Random springs in a harmonic zigzag chain: the zero-point energy

Atoms of mass 1 on the infinite zigzag chain (short bonds join i to i + 1, and long bonds i to i + 2) have one displacement x each. A site has 2 short bonds and 2 long bonds. A bond costs ½K(x_i − x_j)², with K = 2 (short) and 1 (long), and each site has a tether 2x². Independently, with probability 1/2, each long bond has its stiffness multiplied by 3.
Bound the quantum ground-state energy per atom, e, with ħ = 1.

Bounds and ranges, including those in percent, are rounded outwards (lower ends down, upper ends up). Gaps and other percentages come from the printed bounds.

Let ξ = 1 or 3 be the factor on a long bond's stiffness, so that ξ_k = ⟨ξᵏ⟩ = 2, 5, 14, 41. With D the force-constant matrix in mass-weighted coordinates, e = ½ tr √D per atom. This is 1.557086 to 1.557087 if every ξ = 1, and 1.832096 to 1.832097 if every ξ = 3. It is jointly concave in the ξ's and, as a trace norm, jointly convex in their square roots. By Jensen's inequality, the uniform crystal with ξ = 2 gives e ≤ 1.7019, and that with ξ = 1.866 ≤ ⟨√ξ⟩² gives e ≥ 1.6834. Raising one ξ lowers D^(−1/2), and with it the slope of e in any other, so e is also concave in the probability. Two pure domains thus give e ≥ 1/2 × 1.557086 + 1/2 × 1.832096 ≥ 1.6945.

At most μ₀ = 1 mode per atom can have ω > 0. The moments μ_k = tr Dᵏ per atom are sums over closed walks on the springs. Staying on one has the weight K(1/m_i + 1/m_j), and stepping to another at the same atom ±K/m (a tether is a spring with one end fixed). Using one long bond j times brings a factor ξ_j:
μ₁ = 8 + 2ξ₁ = 12
μ₂ = 72 + 32ξ₁ + 4ξ₂ + 2ξ₁² = 164
μ₃ = 704 + 408ξ₁ + 96ξ₂ + 48ξ₁² + 8ξ₃ + 12ξ₁ξ₂ = 2424
μ₄ = 7264 + 4864ξ₁ + 1600ξ₂ + 800ξ₁² + 256ξ₃ + 384ξ₁ξ₂ + 16ξ₄ + 32ξ₁ξ₃ + 18ξ₂² + 4ξ₁²ξ₂ = 37698

Now 2e sums ω over the modes, and μ_k sums ω²ᵏ. By Hölder's inequality, e ≤ ½√(μ₀μ₁) ≤ 1.7321 and e ≥ ½√(μ₁³/μ₂) ≥ 1.6230. Polynomials that are nonnegative for ω ≥ 0 and have no odd power beyond ω, summed over the modes, do better:
(ω − 3)²(ω − 4)²(ω² + 14ω + 61) = ω⁶ − 62ω⁴ + 2245ω² − 8232ω + 8784 ≥ 0, so 16464e ≤ 8784μ₀ + 2245μ₁ − 62μ₂ + μ₃, or e ≤ 1.6995.
ω(ω − 3)²(ω − 4)²(61ω³ + 854ω² + 4309ω + 8232) = 61ω⁸ − 3194ω⁶ + 64621ω⁴ − 762480ω² + 1185408ω ≥ 0, so 2370816e ≥ 762480μ₁ − 64621μ₂ + 3194μ₃ − 61μ₄, or e ≥ 1.6849.

Such polynomials with n double roots need the moments up to μ_2n, and the best roots are Gauss nodes. The moments are exact, from an expansion in the fluctuations of ξ with the listed number of terms.
n | μ_2n/μ_(2n−1) | terms | e ≥ | e ≤ | gap/upper bound | seconds from n − 1 to n
2 | 15.6 | 36 | 1.6853 | 1.6988 | 0.79% | 0.002
3 | 16.6 | 130 | 1.69536 | 1.69678 | 0.084% | 0.002
4 | 17.3 | 444 | 1.696456 | 1.696649 | 0.011% | 0.004
5 | 17.8 | 1430 | 1.696613 | 1.696636 | 0.0014% | 0.007
6 | 18.1 | 4302 | 1.696631 | 1.696635 | 0.00024% | 0.02
In all, 1.696631 ≤ e ≤ 1.696635.

The random mixture lies 0.120% to 0.121% above two pure domains. At other probabilities, with n = 11:
probability | μ₁ | μ₂ | e ≥ | e ≤ | excess over domains
0.1 | 10.4 | 120.48 | 1.585315 | 1.585316 | 0.045% to 0.047%
0.25 | 11 | 136.5 | 1.627361 | 1.627362 | 0.093% to 0.094%
0.75 | 13 | 192.5 | 1.764886 | 1.764887 | 0.087% to 0.088%
0.9 | 13.6 | 210.08 | 1.805339 | 1.805340 | 0.041% to 0.042%